A Lovász matrix for eight Majorana fermions with seven couplings

The γᵢ are Hermitian, with γᵢγⱼ + γⱼγᵢ = 2δᵢⱼ, and act on 16 states, of both fermion parities. A string is a Hermitian product such as iγ₁γ₂, and squares to 1. Enclose the lowest eigenvalue E₀ of
  (a) H = −iγ₂γ₈ + iγ₄γ₅ + iγ₅γ₆ − γ₁γ₂γ₃γ₈ + γ₂γ₃γ₅γ₇ − γ₂γ₅γ₆γ₇ − γ₄γ₅γ₇γ₈
  (b) H = 3iγ₂γ₈ + iγ₄γ₅ + 2iγ₅γ₆ − 3γ₁γ₂γ₃γ₈ + 3γ₂γ₃γ₅γ₇ + 3γ₂γ₅γ₆γ₇ + 3γ₄γ₅γ₇γ₈

Bounds are rounded outwards (lower ones down, upper ones up). Percentages come from the rounded numbers as printed.

(a) These terms anticommute:
  iγ₂γ₈ with γ₂γ₃γ₅γ₇, γ₂γ₅γ₆γ₇, γ₄γ₅γ₇γ₈
  iγ₄γ₅ with iγ₅γ₆, γ₂γ₃γ₅γ₇, γ₂γ₅γ₆γ₇
  iγ₅γ₆ with γ₂γ₃γ₅γ₇, γ₄γ₅γ₇γ₈
  γ₁γ₂γ₃γ₈ with γ₂γ₅γ₆γ₇, γ₄γ₅γ₇γ₈
  γ₂γ₃γ₅γ₇ with γ₂γ₅γ₆γ₇
On any set of mutually anticommuting strings P, Σ⟨P⟩² ≤ 1, because the operator Σ⟨P⟩P has the mean Σ⟨P⟩² and squares to that same number. These inequalities can be added with weights. The weighted sets
  1 × {iγ₄γ₅, iγ₅γ₆, γ₂γ₃γ₅γ₇}
  1 × {iγ₂γ₈, γ₂γ₃γ₅γ₇, γ₂γ₅γ₆γ₇}
  1 × {γ₁γ₂γ₃γ₈, γ₄γ₅γ₇γ₈}
add up to ⟨iγ₂γ₈⟩² + ⟨iγ₄γ₅⟩² + ⟨iγ₅γ₆⟩² + ⟨γ₁γ₂γ₃γ₈⟩² + 2⟨γ₂γ₃γ₅γ₇⟩² + ⟨γ₂γ₅γ₆γ₇⟩² + ⟨γ₄γ₅γ₇γ₈⟩² ≤ 3. By Cauchy–Schwarz, with each squared coupling divided by its coefficient in that sum,
  ⟨H⟩² ≤ 3·(1 + 1 + 1 + 1 + 1/2 + 1 + 1) = 39/2,
so E₀ ≥ −√78/2 ≥ −4.4159.

The strings iγ₄γ₅, iγ₅γ₆, γ₄γ₅γ₇γ₈, iγ₂γ₈, γ₂γ₅γ₆γ₇ form an odd cycle in which only neighbours anticommute, so such sets need not be optimal. Write H = Σ hₖPₖ, in the order of H's terms. For a real symmetric N ⪰ 0, the operator Σ NₖₗPₖPₗ is a sum of squares, and the entries of anticommuting pairs drop out of it. With Nₖₗ = −4hₖhₗ for commuting pairs, take N =
  [9, 4, 4, −4, −1, 2, −1]
  [4, 7, 5, 4, 3, 0, 4]
  [4, 5, 7, 4, 1, 4, 0]
  [−4, 4, 4, 11, 4, 0, 4]
  [−1, 3, 1, 4, 3, −2, 4]
  [2, 0, 4, 0, −2, 6, −4]
  [−1, 4, 0, 4, 4, −4, 6]
It is positive semidefinite, since
  xᵀNx = (2/3)(x₁ + 2x₃ − x₅ + 3x₆ − 2x₇)² + (1/7)(4x₁ + 7x₂ + 5x₃ + 4x₄ + 3x₅ + 4x₇)² + (1/21)(−x₁ + 4x₃ + 6x₄ + x₅ − x₇)² + (−2x₁ + 2x₄ + x₅ + x₇)² + 2(x₁ − x₄)² + x₄².
All cross terms cancel in 4H² + Σ NₖₗPₖPₗ = 4·7 + 49. So H² ≤ 77/4 and E₀ ≥ −√77/2 ≥ −4.3875.

For an upper bound, start from the uniform mixture with iγ₁γ₃ = iγ₂γ₈ = 1, iγ₄γ₅ = −1. With c = cos θ and s = sin θ, U = exp(iθG/2) has U†PU = cP + i·sPG if P anticommutes with G. Apply U in turn for
  G = iγ₄γ₆, c₁ = 21/29, s₁ = −20/29
  G = γ₃γ₅γ₇γ₈, c₂ = 12/13, s₂ = 5/13
  G = iγ₁γ₂γ₃γ₄γ₅γ₇, c₃ = 12/13, s₃ = −5/13
  G = iγ₁γ₃γ₅γ₆γ₇γ₈, c₄ = 24/25, s₄ = −7/25
Only products of the fixed strings have nonzero means in the starting state, so ⟨iγ₂γ₈⟩ = c₂c₃c₄ = 3456/4225, ⟨iγ₄γ₅⟩ = −c₁c₂c₄ = −6048/9425, ⟨iγ₅γ₆⟩ = s₁c₂c₃ = −2880/4901, ⟨γ₁γ₂γ₃γ₈⟩ = c₃c₄ = 288/325, ⟨γ₂γ₃γ₅γ₇⟩ = −s₂c₄ = −24/65, ⟨γ₂γ₅γ₆γ₇⟩ = −c₃s₄ = 84/325, ⟨γ₄γ₅γ₇γ₈⟩ = −s₃c₄ = 24/65. This gives ⟨H⟩ = −3456/4225 − 6048/9425 − 2880/4901 − 288/325 − 24/65 − 84/325 − 24/65 ≤ −3.9303.

Hence −4.3875 ≤ E₀ ≤ −3.9303, a gap of 12% of the trial energy's depth below the spectrum's mean (at 0). Numerically (uncertified) E₀ ≈ −4.0315, so the lower bound has 78% of the slack.

(b) The weighted sets
  3 × {iγ₄γ₅, iγ₅γ₆, γ₂γ₃γ₅γ₇}
  7 × {iγ₂γ₈, γ₂γ₃γ₅γ₇, γ₂γ₅γ₆γ₇}
  1 × {iγ₅γ₆, γ₄γ₅γ₇γ₈}
  6 × {γ₁γ₂γ₃γ₈, γ₄γ₅γ₇γ₈}
add up to 7⟨iγ₂γ₈⟩² + 3⟨iγ₄γ₅⟩² + 4⟨iγ₅γ₆⟩² + 6⟨γ₁γ₂γ₃γ₈⟩² + 10⟨γ₂γ₃γ₅γ₇⟩² + 7⟨γ₂γ₅γ₆γ₇⟩² + 7⟨γ₄γ₅γ₇γ₈⟩² ≤ 17. By Cauchy–Schwarz,
  ⟨H⟩² ≤ 17·(9/7 + 1/3 + 4/4 + 9/6 + 9/10 + 9/7 + 9/7) = 13549/105,
so E₀ ≥ −11.3595.

With Nₖₗ = −3hₖhₗ for commuting pairs, take N =
  [43, −9, −18, 27, 19, 22, −22]
  [−9, 13, 14, 9, 7, 0, −9]
  [−18, 14, 36, 18, 2, −18, 6]
  [27, 9, 18, 50, 27, 10, −25]
  [19, 7, 2, 27, 22, 17, −27]
  [22, 0, −18, 10, 17, 25, −27]
  [−22, −9, 6, −25, −27, −27, 38]
It is positive semidefinite, since
  xᵀNx = (1/13)(−9x₁ + 13x₂ + 14x₃ + 9x₄ + 7x₅ − 9x₇)² + (1/25)(22x₁ − 18x₃ + 10x₄ + 17x₅ + 25x₆ − 27x₇)² + (1/275600)(−1453x₁ − 1218x₃ − 2590x₄ − 1233x₅ + 848x₇)² + (1/830192)(2023x₁ + 1062x₃ + 3194x₄ + 979x₅)² + (1/292721)(−723x₁ + 598x₃ − 12x₄)² + (1/271193)(907x₁ + 886x₄)² + (223/907)x₄².
All cross terms cancel in 3H² + Σ NₖₗPₖPₗ = 3·50 + 227. So H² ≤ 377/3 and E₀ ≥ −11.2102.

For an upper bound, start from the uniform mixture with iγ₁γ₃ = iγ₅γ₆ = iγ₂γ₈ = −1. Apply U in turn for
  G = γ₃γ₅γ₇γ₈, c₁ = 15/17, s₁ = −8/17
  G = iγ₁γ₃γ₅γ₆γ₇γ₈, c₂ = 12/13, s₂ = 5/13
  G = iγ₁γ₂γ₃γ₄γ₅γ₇, c₃ = 24/25, s₃ = 7/25
  G = iγ₄γ₆, c₄ = 24/25, s₄ = 7/25
Then ⟨iγ₂γ₈⟩ = −c₁c₂c₃ = −864/1105, ⟨iγ₄γ₅⟩ = −c₁c₃s₄ = −504/2125, ⟨iγ₅γ₆⟩ = −c₁c₃c₄ = −1728/2125, ⟨γ₁γ₂γ₃γ₈⟩ = c₂c₃ = 288/325, ⟨γ₂γ₃γ₅γ₇⟩ = s₁c₂ = −96/221, ⟨γ₂γ₅γ₆γ₇⟩ = −s₂c₃c₄ = −576/1625, ⟨γ₄γ₅γ₇γ₈⟩ = −c₂s₃c₄ = −2016/8125. This gives ⟨H⟩ = 3·(−864/1105) − 504/2125 + 2·(−1728/2125) − 3·(288/325) + 3·(−96/221) + 3·(−576/1625) + 3·(−2016/8125) ≤ −9.9786.

Hence −11.2102 ≤ E₀ ≤ −9.9786, a gap of 12% of the trial energy's depth below the spectrum's mean (at 0). Numerically E₀ ≈ −10.5014, so the lower bound has 58% of the slack.